A one-dimensional cluster ABC with contact forces

The real line holds one particle A of mass 2, one particle B of mass 9 and one particle C of mass 2. H = Σpᵢ²/2mᵢ + Σgᵢⱼδ(xᵢ − xⱼ) over three pairs (ħ = 1), where g(AB) = −2, g(AC) = 0 and g(BC) = −1. Is ABC stable, and where is the bottom E of its spectrum?

Decimal bounds, including those on the margin of stability, are rounded outwards (lower ones down, upper ones up). Percentages come from the printed bounds.

A pair of reduced mass μ has the cusp exp(−κ|x|), with κ = −μg: κ(AB) = 2 × 18/11 = 36/11, κ(AC) = 0 × 1 = 0 and κ(BC) = 1 × 18/11 = 18/11. So AB is bound at −½ × 36/11 × 2 = −36/11 and BC is bound at −½ × 18/11 × 1 = −9/11.

Hall–Post: the internal kinetic energy is the sum of the pairs' relative ones with weights (mᵢ + mⱼ)/13, and each weight divides that pair's energy. That gives E ≥ −(36/11)/(11/13) − (9/11)/(11/13) = −585/121 ≥ −4.8348.

Barta: E is at least the least Hψ/ψ of any positive ψ. The product ψ of the three cusps cancels every δ, and decays in each gap at the rate a = Σκ of the pairs spanning it. With vᵢ = −∂ᵢ ln ψ/mᵢ, the three orderings up to reflection have
ordering | a | v | Hψ/ψ = −Σ½mv² | probability
ABC | 36/11, 18/11 | −18/11, 2/11, 9/11 | −324/121 − 18/121 − 81/121 = −423/121 | 1/2
ACB | 36/11, 54/11 | −18/11, −9/11, 6/11 | −324/121 − 81/121 − 162/121 = −567/121 | 1/6
BAC | 54/11, 18/11 | −6/11, 18/11, 9/11 | −162/121 − 324/121 − 81/121 = −567/121 | 1/3
The least value, in ACB and BAC, proves E ≥ −567/121 ≥ −4.6860. The probabilities go as 1/Πa, and averaging gives E ≤ −45/11 ≤ −4.0909.

The v need not be a gradient. Squaring ∂ᵢ + mᵢvᵢ proves E ≥ −max Σ½mv² whenever the separation speeds of two neighbours, before and after their exchange, add up to at least −2g: 4 for AB, 0 for AC and 2 for BC. The optimum rounds to this, with v reversed and negated in mirror images.
ordering | v | Σ½mv²
ABC | −1.77, 0.19, 0.9 | 4.10535
ACB | −1.53, −0.78, 0.51 | 4.11975
BAC | −0.51, 1.53, 0.78 | 4.11975
In ABC, for instance, AB has 1.96 + 2.04 = 4 with BAC and BC has 0.71 + 1.29 = 2 with ACB. Hence E ≥ −4.11975.

For an upper bound, let the rate in a gap depend freely on the two groups that it separates: a = 3.4 for A–BC, 4.8 for B–AC and 1.7 for C–AB.
ordering | probability, rounded to sum to 1 | v | Σ½mv² | contacts Σga
ABC | 0.4849 | −1.7, 17/90, 0.85 | 3.773 | −6.8 − 1.7 = −8.5
ACB | 0.1717 | −1.7, −0.7, 8/15 | 4.660 | −4.8
BAC | 0.3434 | −8/15, 1.55, 0.85 | 4.405 | −9.6
The unrounded entries give E ≤ −4.1000, and sums of 3, 8 and 24 such functions give −4.1023, −4.1046 and −4.1052 (0.37 s).

Against E ≤ −4.1052, relative gaps are 18% for Hall–Post, 14% for Barta and 0.19% for the unrounded v, whose bound is −4.1131 (7 ms). Uncertified, the optimum's multipliers (and the trial state) give probability 0.463 (0.476) to ABC, 0.356 (0.348) to BAC and 0.181 (0.176) to ACB, while ⟨δ⟩ is 3.28 (3.28) for AB, 1.11 (1.14) for AC and 1.67 (1.65) for BC.

Thresholds are −36/11 for C + AB, −9/11 for A + BC and 0 for B + AC. So ABC is stable, by at least 0.8324 and at most 0.8404, against C + AB.